Casimir inequalities for a spin-½ Heisenberg strip with three sites and one square per cell

Each cell n ∈ ℤ has spins aₙ, bₙ and cₙ of length ½ (ħ = 1), and

H = Σₙ [aₙ·bₙ + cₙ·aₙ₊₁ + aₙ·aₙ₊₁ + bₙ·cₙ].

Bound the ground-state energy per cell, e, in exact rationals by adding angular momenta.

Bounds and percentage ranges are rounded outwards (lower ends down, upper ends up), but a fraction's decimal after ≈ is rounded to the nearest. The gap and percentages come from the printed bounds.

Averaged over n, let x = ⟨aₙ·bₙ + cₙ·aₙ₊₁⟩/2, y = ⟨aₙ·aₙ₊₁⟩ and z = ⟨bₙ·cₙ⟩, so that e = 2x + y + z. A block here is two groups of spins, with one coupling inside each and one between them. The pairs in a group of total length A add up to [A(A + 1) − Σs(s + 1)]/2, and groups of lengths A ≥ B have a scalar product in [−B(A + 1), AB]. A block's lowest level, averaged over its images under the lattice's symmetries, is a linear inequality on the means, and a linear program combines these.

Single bonds give x ≥ −3/4, y ≥ −3/4 and z ≥ −3/4, so e ≥ −3/2 − 3/4 − 3/4 = −3.

Blocks of three spins:
- a₂·(c₁ + b₂) ≥ −½×(1 + 1), so x ≥ −1/2 (the last optimum had −3/4).
- b₁·(a₁ + c₁) ≥ −½×(1 + 1), so x + z ≥ −1 (was −3/2).
- a₂·(a₁ + a₃) ≥ −½×(1 + 1), so y ≥ −1/2 (was −3/4).
Then e = x + (x + z) + y ≥ −1/2 − 1 − 1/2 = −2. An optimal point is x = −1/2, y = −1/2, z = −1/2.

Blocks of four spins:
- a₂·(a₁ + c₁ + b₂) ≥ −½×(3/2 + 1), so 2x + y ≥ −5/4 (was −3/2).
- a₂·(a₁ + c₁ + a₃) ≥ −½×(3/2 + 1), so x + 2y ≥ −5/4 (was −3/2).
Then e = (1/3)(2x + y) + (1/3)(x + 2y) + (x + z) ≥ −5/12 − 5/12 − 1 = −11/6 ≈ −1.8333. An optimal point is x = −5/12, y = −5/12, z = −7/12.

Blocks of five spins:
- a₂·(a₁ + c₁ + b₂ + a₃) ≥ −½×(2 + 1), so x + y ≥ −3/4 (was −5/6).
Then e = (x + y) + (x + z) ≥ −3/4 − 1 = −7/4 = −1.75. An optimal point is x = −1/4, y = −1/2, z = −3/4. Such blocks of six gain nothing in x, y and z alone.

All two-group blocks of up to six among seven consecutive spins (ordered a₁, b₁, c₁, a₂, …), with 12 unknowns, stay at −7/4.

From above, take products of blocks in which two groups at full length are coupled to their least total spin. The projection theorem gives the moments, and a bond between blocks has their product. Periods of 1, 2 and 3 cells were searched.
- Single spins, repeated every two cells: point a₁, c₁, b₂ up and b₁, a₂, c₂ down. Then x = −1/4, y = −1/4 and z = −1/4, so e ≤ −1.
- Pairs, repeated every two cells: couple a₁ with b₁ to a singlet, so that ⟨a₁·b₁⟩ = −3/4; likewise c₁ with a₂; likewise b₂ with c₂. Then x = (−2×3/4 + 2×0)/4 = −3/8, y = 0 and z = (0 − 3/4)/2 = −3/8, so e ≤ −9/8 = −1.125.
- Up to five spins, repeated every two cells: couple a₁ + c₁ (spin 1) with b₁ + a₂ (spin 1) to a singlet, so that, for example, ⟨a₁·b₁⟩ = −1/2; couple b₂ with c₂ to a singlet, so that ⟨b₂·c₂⟩ = −3/4. Then x = (−2×1/2 + 2×0)/4 = −1/4, y = (−1/2 + 0)/2 = −1/4 and z = (−1/2 − 3/4)/2 = −5/8, so e ≤ −11/8 = −1.375.

Numerically, weighted clusters of 13 spins certify e ≥ −1.604 (0.6 s for the best cluster tried), and a matrix-product state of bond dimension 32 certifies e ≤ −1.564 (2 s). The gap between the rational bounds −7/4 and −11/8 is 0.375, about 24% of |e| ≈ 1.564. By the numerical bounds, the rational lower bound's own error is 38 to 50% of that gap.

The matrix-product state has x = −0.352, y = −0.304 and z = −0.556 (uncertified). Its excess over −7/4 is the sum of each inequality's slack times its multiplier:

inequality | slack | multiplier | product
x + y ≥ −3/4 | 0.094 | 1 | 0.094
x + z ≥ −1 | 0.092 | 1 | 0.092

These products, from the rounded means, add up to 0.186.

With coupling J on the z bonds, e = 2x + y + Jz. The inequalities above give:

J | optimal x, y, z | e ≥
0 to 1 | −1/2, −1/4, −1/2 | −5/4 − (1/2)J
1 to 4 | −1/4, −1/2, −3/4 | −1 − (3/4)J